Lower bounds from spin-reflection positivity for the undecapentaenyl radical in the Hubbard model

The molecule is C₁₁H₁₃, with the SMILES [CH2]C=CC=CC=CC=CC=C. Its 11 carbons, numbered in that order, have one π orbital each, and the 10 bonds are 1–2–…–11. The Hamiltonian is H = −t Σ hᵢⱼ + U Σ nᵢ↑nᵢ↓, where hᵢⱼ = Σσ (c†ᵢσ cⱼσ + h.c.) hops along a bond. Here t = 1 and U = 3, so energies are in units of t.

E(M) is the lowest energy of this finite lattice model with 11 π electrons and Sᶻ = M, that is, with total spin at least M. We certify these energies and the spin gap.

Bounds are rounded outwards (lower ones down, upper ones up), unless marked ≈. Differences and percentages come from the printed numbers, and errors marked < are rounded up.

Atoms 1, 3, 5, 7, 9 and 11 form one sublattice, against five in the other, and we start from half the difference, M = 1/2. Exchange particles and holes for the down spins, with a sign on one sublattice. A state becomes a 462×462 matrix W, indexed by the occupations a of six up electrons and b of six down holes. H acts as L(W) = TW + WT + D∘W, where T is the spinless hopping, ∘ multiplies entries, and D(a, b) = 18 − 3a·b. The cross term is minus a Gram matrix.

Replacing a Hermitian W by |W| can't raise that term and changes no other, so some lowest state has W₀ ⪰ 0 (Lieb). If W ≻ 0 and L(W) ⪰ eW, then E(1/2) tr(W₀W) = tr(W₀L(W)) ≥ e tr(W₀W). This matrix form of Barta's bound needs only 462×462 factorizations for 213,444 amplitudes. The Hückel levels are ±1.932, ±1.732, ±1.414, ±1, ±0.518 and 0. W = 1 has L(W) = 2T, so the lowest six give e ≈ 2×(−6.596) = −13.192. The best determinant found gives −6.00650 and a converged Lanczos vector −7.08942. Errors below are measured from the latter, as shares of the correlation energy between the two, 1.08292.

The matrix exp(−βT) is a projected spin-density-wave state, and multiplying its entries by exp(−gD), a Gutzwiller factor, keeps it positive. With tr W² = 1 and δ = 10⁻⁷ added to the diagonal, the largest e and the Rayleigh quotient bracket E(1/2) (a dash is below −100):

β | g = 0 | g = 0.05 | g = 0.1 | g = 0.2 | g = 0.3
0.3 | [−9.2, −4.7] | [−9.6, −4.3] | [−9.9, −3.9] | [−10.6, −3.0] | [−11.2, −2.4]
0.5 | [−9.2, −5.9] | [−8.2, −5.7] | [−8.7, −5.4] | [−9.5, −4.5] | [−10.2, −3.6]
0.7 | [−32, −6.26] | [−11.8, −6.34] | [−7.85, −6.22] | [−8.7, −5.5] | [−9.5, −4.6]
1.5 | [–, −5.6] | [−50, −6.34] | [−20, −6.75] | [−8.03, −6.88] | [−8.4, −6.32]
3 | [–, −5.2] | [−67, −5.9] | [−33, −6.50] | [−18, −6.91] | [−14.2, −6.57]
10 | [–, −5.0] | [−100, −5.8] | [−59, −6.36] | [−32, −6.80] | [−23, −6.51]

The best lower bound here, at β = 0.7 and g = 0.1, errs by 70%, and the best upper bound, at β = 3 and g = 0.2, by 17%. The latter state's own lower bound is worse than that of W = 1. Lanczos vectors grown from W = 1 needn't be positive, so δ is tuned for their lower bounds.

steps | least eigenvalue of W | δ | E(1/2) ≥ | error | E(1/2) ≤ | error
4 | −0.03 | 0.1 | −9.40 | 213% | −5.810 | 118%
8 | −0.01 | 0.1 | −8.51 | 131% | −6.922 | 15%
12 | −0.004 | 0.03 | −9.66 | 237% | −7.062 | 2.5%
16 | −0.001 | 0.01 | −9.30 | 204% | −7.0852 | 0.39%
24 | −5×10⁻⁵ | 3×10⁻⁴ | −7.49 | 37% | −7.08940 | 0.0018%
32 | −5×10⁻⁶ | 10⁻⁴ | −7.35 | 24% | −7.08942 | <0.0010%

After 81 Lanczos steps, W's eigenvalues begin 0.785, 0.281, 0.253, 0.197 and 0.183, and four of the 462 are below 10⁻⁷. With δ = 10⁻⁹ it proves −7.08943 ≤ E(1/2) ≤ −7.08942, in 2.5 s. Other sectors go the same way.

M | size of W | free electrons | E(M) ≥ | E(M) ≤ | E(M) − E(M − 1)
1/2 | 462 | −13.192 | −7.0895 | −7.0894 | –
3/2 | 330 | −12.156 | −6.4918 | −6.4917 | [0.5976, 0.5978]
5/2 | 165 | −10.156 | −5.3499 | −5.3498 | [1.1418, 1.1420]
7/2 | 55 | −7.328 | −3.7916 | −3.7914 | [1.5582, 1.5585]
9/2 | 11 | −3.864 | −1.9635 | −1.9634 | [1.8279, 1.8282]
11/2 | 1 | 0.000 | 0.0000 | 0.0000 | [1.9634, 1.9635]

So the ground state is a doublet, and the lowest state of higher spin is 0.5976 to 0.5978 above it, against 1.036 for free electrons.